A screened interlayer exciton in a magnetic field

For layers 0.5 apart with screening length r₀ = 1, the attraction is modelled as v = ∫₀^∞ e^(−t) dt/√(r² + 0.25 + t²). In excitonic units the relative motion in the continuum plane has H = −½∇² + V, with V = −v + 0.00125r² for equal masses and zero pseudomomentum in a field B = 0.1. Enclose E, the third level with angular momentum m = 0.

Bounds are rounded outwards (lower ones down, upper ones up), and coefficients so as to lower each tangent and raise the parabola. Gaps and percentages come from the printed numbers.

Near 0, v ≈ 1.184, and far out v ≈ 1/r − 1.125/r³. Since V ≥ −1/r, the Coulomb level with two nodes, n = 5/2, gives E ≥ −1²/(2·2.5²) = −2/25. V is convex in 1/r, so it lies above its tangent at r = 5, 0.0816 − 1.216/r. Hence E ≥ 0.0816 − 1.216²/(2·2.5²) ≥ −0.0367. V is concave in r², so it lies below the parabola −0.1632 + 0.001911r² that touches at r = 9. Its frequency is ω = √0.003822, so E ≤ −0.1632 + 5ω ≤ 0.146.

Some values, each from the unrounded v:
r | r·v | V | tangent | parabola
0.2 | 0.227 | −1.13 | −6.00 | −0.163
0.8 | 0.629 | −0.786 | −1.44 | −0.162
2 | 0.859 | −0.425 | −0.526 | −0.156
4 | 0.948 | −0.217 | −0.222 | −0.133
6 | 0.974 | −0.117 | −0.121 | −0.0944
8 | 0.984 | −0.0430 | −0.0704 | −0.0409
10 | 0.990 | 0.0260 | −0.0400 | 0.0279
20 | 0.997 | 0.450 | 0.0208 | 0.601
40 | 0.999 | 1.98 | 0.0512 | 2.89

Temple's E ≥ ⟨H⟩ − variance/(ρ − ⟨H⟩) needs a floor ρ under all but three levels of m = 0. The tangent at r = 7, with n = 7/2, gives 0.1785 − 1.802²/(2·3.5²) ≥ 0.0459, which is below E. Counting nodes in a staircase below V gives ρ = 0.189.

Lehmann's and Ritz's bounds from (1 + αr)exp(−αr), with a geometric sequence of α chosen afresh in each row. The moments (uncertified) are Ritz's, and the variance is that of the mixture with the highest Temple bound. Gaps are relative to the last ⟨v⟩.
functions | first α | ratio | ⟨r⟩ | ⟨v⟩ | variance | lower | upper | gap/⟨v⟩ | seconds, given the α
3 | 0.39 | 1.3 | 9.63 | 0.155 | 0.0067 | 0.024 | 0.099 | 0.42 | 0.1
4 | 0.5 | 1.2 | 8.61 | 0.170 | 0.0017 | 0.064 | 0.081 | 0.096 | 0.04
5 | 0.4 | 1.2 | 7.94 | 0.178 | 7.5e-4 | 0.0685 | 0.0738 | 0.030 | 0.04
7 | 0.5 | 1.2 | 7.79 | 0.179 | 1.5e-4 | 0.07118 | 0.07215 | 0.0054 | 0.06
10 | 0.4 | 1.2 | 7.82 | 0.178 | 3.7e-5 | 0.07187 | 0.07198 | 6.2e-4 | 0.07
14 | 0.3 | 1.2 | 7.81 | 0.178 | 2.7e-6 | 0.071932 | 0.071951 | 1.1e-4 | 0.1
19 | 0.2 | 1.2 | 7.82 | 0.178 | 1.0e-7 | 0.07194816 | 0.07194899 | 4.7e-6 | 0.1

So 0.07194816 ≤ E ≤ 0.07194899. Half of the variance comes from r < 14 with three functions, and from r < 16 with 19. Relative to ⟨v⟩, the earlier lower bounds fall short of the best upper one by 85% (Coulomb) and 61% (tangent).

Varying r₀:
r₀ | tangent | parabola | lower | upper
0.35 | −0.0421 | 0.1449 | 0.05685 | 0.05687
0.7 | −0.0397 | 0.1455 | 0.06536 | 0.06538
1 | −0.0367 | 0.146 | 0.07194 | 0.07195
1.4 | −0.0327 | 0.1471 | 0.07966 | 0.07969
2.8 | −0.0182 | 0.1517 | 0.10028 | 0.10035